Quantum Max Cut on a graph with 6 vertices and 7 edges, with weights

On 6 qubits, hᵢⱼ = (1 − SWAPᵢⱼ)/2 projects on a singlet. Bound the top eigenvalue λ of Σ w hᵢⱼ over the 7 edges:
w = 3 on 3–4
w = 2 on 1–2, 5–6
w = 1 on 1–3, 2–3, 4–5, 4–6

Bounds are rounded outwards (lower ones down, upper ones up). Percentages come from the printed bounds.

Any state's score bounds λ from below. A maximum cut, {1,4,6} | {2,3,5}, misses 2–3, 4–6, and scores 9/2 as a product state. Singlets on the matching 1–2, 3–4, 5–6 leave 1/4 on the other edges, and score 7 + 4/4 = 8.

From above, a star of d edges has Σh ≤ (d+1)/2, so the positive parts of 2⟨h⟩ − 1 form a fractional matching. Its dual, yᵢ + yⱼ ≥ w with y = 3 on {4}, 2 on {6} and 1 on {1,2} (0 elsewhere), gives λ ≤ (11 + 7)/2 = 9.

Squares of Hermitian operators are nonnegative, and expand by h² = h and {hᵢⱼ, hᵢₖ} = (hᵢⱼ + hᵢₖ − hⱼₖ)/2. Images are under the 8 symmetries generated by (5 6), (1 2) and (1 5)(2 6)(3 4).
  (3 − 2(h₁₂ + h₁₃ + h₂₃))² = 9 − 6(h₁₂ + h₁₃ + h₂₃), weight 1, 2 images
The weighted sum is ≥ 0, with constant 2×9 = 18. Each coefficient of −h should reach 6w:
  1–2, 5–6: 6, short by 6 each
  1–3, 2–3, 4–5, 4–6: 6
  3–4: 0, short by 18
Since h ≤ 1, λ ≤ (18 + 30)/6 = 8.

The matching state attains this, so λ = 8 exactly, and the stars are 13% off. At level k of a hierarchy, a semidefinite program finds the best sum of squares of degree-k polynomials in Paulis or swaps:
  Pauli level 1 (5 moments): λ ≤ 8.3751, 4.7% off
  swap level 1 (16 moments): λ ≤ 8.00001, <0.001% off

Total spin 3 scores 0. For each lower total spin S, the top eigenvalue, and its bound from swap level 1 with ⟨hS²⟩ = S(S+1)⟨h⟩ imposed:
  S = 2, irrep [5,1], dimension 6 − 1 = 5: x/2 ≈ 4.137, where x² − 9x + 6 = 0; bound 4.138
  S = 1, irrep [4,2], dimension 15 − 6 = 9: x/2 ≈ 6.186, where x² − 19x + 82 = 0; bound 6.422
  S = 0, irrep [3,3], dimension 20 − 15 = 5: 8; bound 8.001
Only S = 0 has a bound reaching λ.